Contact forces on a line: energy bounds for ABC with masses 1 : 1 : 6

Particles on a continuous line, at zero total momentum, have H = Σpᵢ²/2mᵢ − Σgᵢⱼ δ(xᵢ − xⱼ), with ħ = 1, masses m_A = 1, m_B = 1 and m_C = 6, and couplings g_AC = 4, g_BC = 1 and g_AB = 1, 2 or 5. Bound the bottom E of the spectrum of ABC, and test its stability.

Bounds given as decimals are rounded outwards (lower ones down, upper ones up), and decimal values of ε down. Percentages come from the printed numbers.

Pairs. If the kinetic energy is shared out as Σaᵢⱼpᵢⱼ², with pᵢⱼ conjugate to xᵢ − xⱼ, each attractive pair contributes at least −g²/4a. With μ the reduced mass, the naive a = 1/(4μ) drops the pairs' overall motion, and Hall and Post's a = (mᵢ + mⱼ)/(2μΣm) does not. Their optimized version also mixes spectators' momenta into each pᵢⱼ (particles are numbered alphabetically). Percentages are gaps to the best upper bound, relative to its size.
For g_AB = 1, the attractive pairs AB, AC and BC get a = (1/2, 7/24, 7/24) and E ≥ −1/2 − 96/7 − 6/7 = −211/14 (83%), or a = (1/4, 49/96, 49/96) and E ≥ −1 − 384/49 − 24/49 = −457/49 (13%). With p₁₂ = (p₁ − p₂)/2 + (19/54)p₃, p₁₃ = (p₁ − p₃)/2 − (3/10)p₂ and p₂₃ = (p₂ − p₃)/2 − (11/24)p₁, the shares can be a = (0.35177, 0.57508, 0.30506), rounded down, and E ≥ −8.486 (3.0%).
For g_AB = 2, the attractive pairs AB, AC and BC get a = (1/2, 7/24, 7/24) and E ≥ −2 − 96/7 − 6/7 = −116/7 (72%), or a = (1/4, 49/96, 49/96) and E ≥ −4 − 384/49 − 24/49 = −604/49 (28%). With p₁₂ = (p₁ − p₂)/2 + (12/43)p₃, p₁₃ = (p₁ − p₃)/2 − (3/13)p₂ and p₂₃ = (p₂ − p₃)/2 − (15/37)p₁, the shares can be a = (0.51313, 0.55621, 0.23156), rounded down, and E ≥ −10.220 (5.9%).
For g_AB = 5, the attractive pairs AB, AC and BC get a = (1/2, 7/24, 7/24) and E ≥ −25/2 − 96/7 − 6/7 = −379/14 (64%), or a = (1/4, 49/96, 49/96) and E ≥ −25 − 384/49 − 24/49 = −1633/49 (102%). With p₁₂ = (p₁ − p₂)/2 + (5/32)p₃, p₁₃ = (p₁ − p₃)/2 − (1/20)p₂ and p₂₃ = (p₂ − p₃)/2 − (1/5)p₁, the shares can be a = (0.78217, 0.47742, 0.14979), rounded down, and E ≥ −18.04 (9.2%).

Orderings. Cut space into the orderings of the particles, and split each contact's g into shares y and y′ for the two orderings that meet there. In one ordering, give the particles numbers u that step up by y from left to right. Completing the squares |∂ᵢΨ + 2mᵢuᵢΨ|², with Σmu shifted to 0, absorbs those shares and leaves the energy ε = −2[Σmu² − (Σmu)²/Σm], so E ≥ min ε. One choice is y = g/2. Another is Barta's, 2mᵢuᵢ = −∂ᵢ ln ψ for ψ = exp(−Σκᵢⱼ|xᵢ − xⱼ|) with κ = μg, and then ε is ψ's local energy. Mirror images are counted together.
For g_AB = 1, κ = 1/2 (AB), 24/7 (AC) and 6/7 (BC).
ordering | ε for y = g/2 | 2mu from ψ | its ε
ABC | −31/16 | −55/14, −5/14, 30/7 | −9.312
ACB | −127/16 | −55/14, 18/7, 19/14 | −9.189
BAC | −247/16 | −19/14, −41/14, 30/7 | −6.740
Halving is limited by BAC, where u = (0, 1/2, 5/2) and E ≥ −2[151/4 − (31/2)²/8] = −247/16 (87%). Barta's choice is limited by ABC, and gives E ≥ −9.312 (13%).
For g_AB = 2, κ = 1 (AB), 24/7 (AC) and 6/7 (BC).
ordering | ε for y = g/2 | 2mu from ψ | its ε
ABC | −4 | −31/7, 1/7, 30/7 | −556/49
ACB | −127/16 | −31/7, 18/7, 13/7 | −592/49
BAC | −79/4 | −13/7, −17/7, 30/7 | −304/49
Halving is limited by BAC, where u = (0, 1, 3) and E ≥ −2[55 − 19²/8] = −79/4 (105%). Barta's choice is limited by ACB, and gives E ≥ −592/49 (25%).
For g_AB = 5, κ = 5/2 (AB), 24/7 (AC) and 6/7 (BC).
ordering | ε for y = g/2 | 2mu from ψ | its ε
ABC | −247/16 | −83/14, 23/14, 30/7 | −20.46
ACB | −127/16 | −83/14, 18/7, 47/14 | −23.77
BAC | −607/16 | −47/14, −13/14, 30/7 | −7.60
Halving is limited by BAC, where u = (0, 5/2, 9/2) and E ≥ −2[511/4 − (59/2)²/8] = −607/16 (130%). Barta's choice is limited by ACB, and gives E ≥ −23.77 (44%).

Best shares. Maximizing min ε, with y + y′ ≥ g at each contact, is a convex problem, whose solution is rounded here. The last column compares its multipliers with the orderings' probabilities in the best one-term trial state, each rounded so that they add up to 1. For g_AB = 1:
ordering | y | ε | probability
ABC | 1.705, 0.484 | −8.266 | 0.166 / 0.153
ACB | 2.038, 0.516 | −8.261 | 0.472 / 0.459
BAC | −0.705, 1.962 | −8.269 | 0.362 / 0.388
So E ≥ −8.269, and with six decimals in y, E ≥ −8.265 (0.29%, 0.05 s).
For g_AB = 2:
ordering | y | ε | probability
ABC | 2.117, 0.266 | −9.745 | 0.209 / 0.191
ACB | 2.14, 0.734 | −9.743 | 0.458 / 0.427
BAC | −0.117, 1.86 | −9.750 | 0.333 / 0.382
So E ≥ −9.750, and with six decimals in y, E ≥ −9.746 (1.0%, 0.01 s).
For g_AB = 5:
ordering | y | ε | probability
ABC | 3.33, −0.27 | −16.93 | 0.282 / 0.266
ACB | 2.66, 1.27 | −16.90 | 0.407 / 0.350
BAC | 1.67, 1.34 | −16.99 | 0.311 / 0.384
So E ≥ −16.99, and with six decimals in y, E ≥ −16.94 (2.5%, 0.01 s).

Upper bounds. The state exp(−Σ c × gap between neighbours) is continuous if each rate c depends only on the two groups that the gap separates, and an ordering then has weight Π1/c, as does its mirror image.
For g_AB = 1, ψ has c = 55/14 (A|BC), 19/14 (B|AC) and 30/7 (C|AB), and the weighted mean of its unrounded ε gives E ≤ −8.200. Rates (3.8, 1.5, 4.5) give −8.229, and a sum of six such terms gives −8.241 (0.6 s).
For g_AB = 2, ψ has c = 31/7 (A|BC), 13/7 (B|AC) and 30/7 (C|AB), and the weighted mean of its ε gives E ≤ −9.490. Rates (4.2, 2.1, 4.7) give −9.596, and a sum of six such terms gives −9.648 (1.8 s).
For g_AB = 5, ψ has c = 83/14 (A|BC), 47/14 (B|AC) and 30/7 (C|AB), and the weighted mean of its unrounded ε gives E ≤ −1207/76. Rates (5.5, 3.8, 5) give −16.29, and a sum of six such terms gives −16.52 (0.9 s).

Result. The same method bounds the fragments, whose energies are the break-up thresholds. For g_AB = 1, −8.265 ≤ E ≤ −8.241. The thresholds obey E(AC) ≥ −48/7, E(BC) ≥ −3/7 and E(AB) ≥ −1/4, so ABC is stable by at least 1.3. For g_AB = 2, −9.746 ≤ E ≤ −9.648. The thresholds obey E(AC) ≥ −48/7, E(AB) ≥ −1 and E(BC) ≥ −3/7, so ABC is stable by at least 2.7. For g_AB = 5, −16.94 ≤ E ≤ −16.52. The thresholds obey E(AC) ≥ −48/7, E(AB) ≥ −25/4 and E(BC) ≥ −3/7, so ABC is stable by at least 9.6.